Bounds on the lowest ²Σ⁺, ⁴Σ⁺ and ²Π levels of BH³⁺ at R = 0.3 bohr

Three electrons move in the continuum around fixed nuclei: B and H are a distance R apart, where R = 0.3. In atomic units Ĥ = h₁ + h₂ + h₃ + 1/r₁₂ + 1/r₁₃ + 1/r₂₃, with h = −∇²/2 − 5/r_B − 1/r_H. Energies omit the nuclear repulsion, 5/0.3 ≈ 16.667. The point group is C∞v, of whose rotations about the z axis only multiples of 45° are used to sort the states. In each of the sectors ²Σ⁺ (totally symmetric), ⁴Σ⁺ and ²Π (transforming like x), the levels are E₀ ≤ E₁ ≤ …, with each multiplet counted once. Enclose E₀.

Bounds are rounded outwards (lower ones and ρ down, upper ones up). Percentage gaps come from the printed numbers.

The simplest bound unites the centres. With the hydrogen-like g_A = −∇²/2 − 6/r_A, h = (5/6)g_B + (1/6)g_H, so dropping the repulsion and filling each g's shells gives at least −40.5 for doublets (1s² 2s) and −27 for quartets (1s 2s 2p). The states of h below −0.96 are counted by the eigenvalues above 1 of its Birman–Schwinger kernel. Expanding that in 1300 Sturmians, with a bound on the rest, shows that eigenvalue number 31 is at most 0.876, so there are only 30: 10×σ + 6×π + 3×δ + φ. Gaussian orbitals |i⟩ approximate those, and 5×σ + 3×π + δ more allow for correlation. Bounds on their residuals prove h ≥ Σ eᵢ|i⟩⟨i| − 0.96(1 − P), where P projects on all 43. These are the main ones used below, with their radius about the centre of charge, their mean inverse distance from each kind of centre (which shows where they sit) and their e:

orbital | √⟨r²⟩ | ⟨1/r_B⟩ | ⟨1/r_H⟩ | e
1σ | 0.329 | 5.16 | 3.17 | −15.542
2σ | 0.882 | 1.59 | 1.81 | −4.721
1π | 0.938 | 1.45 | 1.36 | −4.391
3σ | 1.15 | 1.38 | 1.10 | −4.167
4σ | 2.2 | 0.69 | 0.75 | −2.061
5σ | 1.9 | 0.67 | 0.68 | −2.013
2π | 1.9 | 0.67 | 0.67 | −2.006
1δ | 1.9 | 0.66 | 0.65 | −1.990
3π | 2.3 | 0.65 | 0.63 | −1.968
6σ | 2.5 | 0.63 | 0.55 | −1.899
4π | 3.7 | 0.38 | 0.38 | −1.128
1φ | 3.2 | 0.37 | 0.37 | −1.124

Without repulsion a configuration has its bare energy, the sum of its e. Bazley's projection restores part of the repulsion: by Cauchy–Schwarz, 1/r₁₂ is at least the operator that is (Q r₁₂ Q)⁻¹ on a set Q of orbital pairs and 0 elsewhere. One use of it is to split Ĥ into pairs, as half the sum of hᵢ + hⱼ + 2/rᵢⱼ. Each term is then above −17.924 (³Σ⁺) as a triplet and −25.393 (¹Σ⁺) as a singlet. That gives (3/4)(−17.924 − 25.393) ≥ −32.488 for doublets, which have on average 3/2 pairs of each kind, and (3/2)(−17.924) ≥ −26.886 for quartets, whose three pairs are all triplets. With the three projected repulsions kept together, a state with an electron outside P is only known to lie above the other two electrons' bound plus that electron's −0.96. That is a ceiling on the bounds, at −28.144 − 0.96 = −29.104 for doublets and −19.005 − 0.96 = −19.965 for quartets. With all pairs in Q, the sectors with the lowest bounds are:

sector | lowest configuration | bare | configurations | E₀ ≥
²Σ⁺ | (1σ)² 2σ | −15.542 − 15.542 − 4.721 = −35.805 | 2990 | −30.460
²Π | (1σ)² 1π | −15.542 − 15.542 − 4.391 = −35.475 | 4382 | −30.223
²Δ | (1σ)² 1δ | −15.542 − 15.542 − 1.990 = −33.074 | 3284 | ceiling
²Φ | (1σ)² 1φ | −15.542 − 15.542 − 1.124 = −32.208 | 2238 | ceiling
⁴Σ⁺ | 1σ 2σ 3σ | −15.542 − 4.721 − 4.167 = −24.430 | 1265 | −21.490
⁴Π | 1σ 2σ 1π | −15.542 − 4.721 − 4.391 = −24.654 | 2070 | −21.409
⁴Σ⁻ | 1σ (1π)² | −15.542 − 4.391 − 4.391 = −24.324 | 1020 | −21.120
⁴Δ | 1σ 2σ 1δ | −15.542 − 4.721 − 1.990 = −22.253 | 1523 | ceiling
⁴Φ | 1σ 1π 1δ | −15.542 − 4.391 − 1.990 = −21.923 | 1030 | ceiling

The next bare energies in ²Σ⁺ are (1σ)² 3σ at −35.251, (1σ)² 4σ at −33.145 and (1σ)² 5σ at −33.097. The next bare energies in ⁴Σ⁺ are 1σ 2σ 4σ at −22.324, 1σ 2σ 5σ at −22.276 and 1σ 2σ 6σ at −22.162. The next bare energies in ²Π are (1σ)² 2π at −33.090, (1σ)² 3π at −33.052 and (1σ)² 4π at −32.212. With Q limited to pairs of the lowest orbitals (53 s in all), the ceiling and the first two levels' bounds are:

orbitals | ²Σ⁺ ceiling | E₀ ≥ | E₁ ≥ | ⁴Σ⁺ ceiling | E₀ ≥ | E₁ ≥ | ²Π ceiling | E₀ ≥ | E₁ ≥
2 | −29.620 | −32.828 | −31.105 | −20.894 | −23.319 | −21.941 | −29.620 | −33.052 | −30.667
4 | −29.612 | −32.820 | −31.096 | −20.670 | −23.319 | −21.772 | −29.612 | −30.875 | −30.659
5 | −29.553 | −31.073 | −30.883 | −20.105 | −21.736 | −21.207 | −29.553 | −30.808 | −30.600
7 | −29.548 | −31.045 | −30.870 | −20.072 | −21.703 | −21.012 | −29.548 | −30.803 | −30.595
13 | −29.545 | −31.039 | −30.863 | −20.071 | −21.697 | −21.011 | −29.545 | −30.773 | −29.714
18 | −29.528 | −31.006 | −30.825 | −20.060 | −21.662 | −20.228 | −29.528 | −30.755 | −29.696
30 | −29.520 | −30.996 | −30.811 | −20.059 | −21.654 | −20.179 | −29.520 | −30.738 | ceiling
36 | −29.429 | −30.854 | −30.677 | −20.014 | −21.575 | −20.116 | −29.429 | −30.600 | ceiling
43 | −29.104 | −30.460 | −30.292 | −19.965 | −21.490 | −20.051 | −29.104 | −30.223 | ceiling

For a normalized ψ of K symmetrized correlated Gaussians, λ = ⟨Ĥ⟩ is an upper bound and r = (Ĥ − λ)ψ is the residual. If λ < ρ ≤ E₁, then (Ĥ − E₀)(Ĥ − ρ) ≥ 0, which gives Temple's E₀ ≥ λ − ‖r‖²/(ρ − λ). Even with half its kinetic energy, h is certified to stay above −29. So with T the electrons' kinetic energy and any s > 0, Ĥ + c ≥ (T + s)/2 for c = 87 + s/2. Dividing the product by Ĥ + c discounts the residual's short wavelengths, and gives the weighted bound E₀ ≥ λ − μ(ρ + c)/(ρ − λ) for a certified μ ≥ 2⟨r|(T + s)⁻¹|r⟩. Both norms are rounded up far enough to cover the rounding of λ.

In ²Σ⁺ the bound on E₁, −30.292, is below the best λ, so Lehmann's matrix form of both bounds treats two Ritz functions together, which only needs ρ ≤ E₂. Bazley's bound on that level is −29.123. With ρ = −29.123, s = 20 and c = 97, the bounds on E₀ are:

K | λ₀ | λ₁ | unweighted bound | weighted bound | seconds
16 | −30.124 | −29.956 | −225.1 | −47.133 | 1.7
32 | −30.213 | −30.047 | −155.5 | −36.768 | 4.3
64 | −30.240 | −30.077 | −87.7 | −31.947 | 11
128 | −30.247 | −30.084 | −71.4 | −30.573 | 34
256 | −30.249 | −30.086 | −45.0 | −30.306 | 140

⁴Σ⁺ has ρ = −20.051, s = 20 and c = 97:

K | λ | ‖r‖² | μ | Temple's bound | weighted bound | seconds
4 | −21.001 | 149 | 0.399 | −177.9 | −53.320 | 0.5
8 | −21.319 | 105 | 0.214 | −104.2 | −34.306 | 1
16 | −21.428 | 73.2 | 0.0612 | −74.6 | −24.848 | 2.1
32 | −21.456 | 47.5 | 0.0175 | −55.3 | −22.415 | 5.6
64 | −21.463 | 23.2 | 0.00409 | −37.9 | −21.686 | 15
128 | −21.4655 | 13.0 | 0.000757 | −30.66 | −21.5067 | 46
256 | −21.46583 | 8.49 | 0.000166 | −27.47 | −21.47486 | 170

In the last row ρ − λ = 1.41483, so the weighted bound subtracts 0.000166·76.949/1.41483 ≤ 0.00903.

²Π has ρ = −29.104, s = 20 and c = 97 (its Gaussians also reach ²Φ, which Bazley's bound puts above −29.104):

K | λ | ‖r‖² | μ | Temple's bound | weighted bound | seconds
4 | −29.711 | 224 | 0.509 | −398.8 | −86.646 | 0.5
8 | −29.902 | 153 | 0.203 | −221.7 | −47.174 | 1.3
16 | −29.990 | 82.1 | 0.0574 | −122.7 | −34.389 | 3.4
32 | −30.011 | 48.7 | 0.0140 | −83.8 | −31.060 | 9.1
64 | −30.016 | 26.5 | 0.00297 | −59.1 | −30.238 | 26
128 | −30.0173 | 12.2 | 0.000801 | −43.4 | −30.0769 | 82
256 | −30.0175 | 8.48 | 0.000252 | −39.31 | −30.0363 | 290

In the last row ρ − λ = 0.9135, so the weighted bound subtracts 0.000252·67.896/0.9135 ≤ 0.0188.

Here are the lower bounds together. In brackets is each one's gap to the best upper bound, relative to the ionization energy (the ion's ground energy, from a separate trial function, less this level's upper bound: −27.959 + 30.249 = 2.290 for ²Σ⁺, −27.959 + 30.017 = 2.058 for ²Π) and the mean electron repulsion (2.724 for ⁴Σ⁺).

method | ²Σ⁺ | ⁴Σ⁺ | ²Π
united centres | −40.5 (448%) | −27 (203%) | −40.5 (509%)
bare | −35.805 (243%) | −24.430 (109%) | −35.475 (265%)
pairs | −32.488 (98%) | −26.886 (199%) | −32.488 (120%)
Bazley, 43 orbitals | −30.460 (9.2%) | −21.490 (0.89%) | −30.223 (10%)
Temple | −45.0 (644%) | −27.47 (220%) | −39.31 (452%)
weighted | −30.306 (2.5%) | −21.47486 (0.33%) | −30.0363 (0.91%)
E₀ ∈ | [−30.306, −30.249] | [−21.47486, −21.46583] | [−30.0363, −30.0175]

⁴Σ⁺ − ²Σ⁺ is in [8.77414, 8.84017], and the first row whose bound on ⁴Σ⁺ proves that order is "united centres". ²Π − ²Σ⁺ is in [0.2127, 0.2885], and the first row whose bound on ²Π proves that order is "Bazley, 43 orbitals". Adding at least 16.666 for the centres puts ²Σ⁺ above −13.640, at least 8.832 above separated ground-state B³⁺ + H (at most −(5 − 5/16)² − 1/2 ≤ −22.472, by a screened 1s² trial function). The lowest doublet is ²Σ⁺, as the same methods give ²Π ≥ −30.0363 and at least −29.104 in every other sector. The lowest quartet is ⁴Σ⁺, as the same methods give ⁴Π ≥ −21.409, ⁴Σ⁻ ≥ −21.120 and at least −19.965 in every other sector. The last trial functions have these means, which are not bounds (Σ runs over the electrons or their pairs, and equivalent centres are averaged):

state | kinetic energy | r₁₂ | Σ1/rᵢⱼ | Σ1/r_B | Σ1/r_H
²Σ⁺ | 26.545 | 1.01 | 4.924 | 10.878 | 7.326
⁴Σ⁺ | 19.439 | 1.39 | 2.724 | 7.605 | 5.604
²Π | 26.089 | 0.992 | 4.943 | 10.771 | 7.196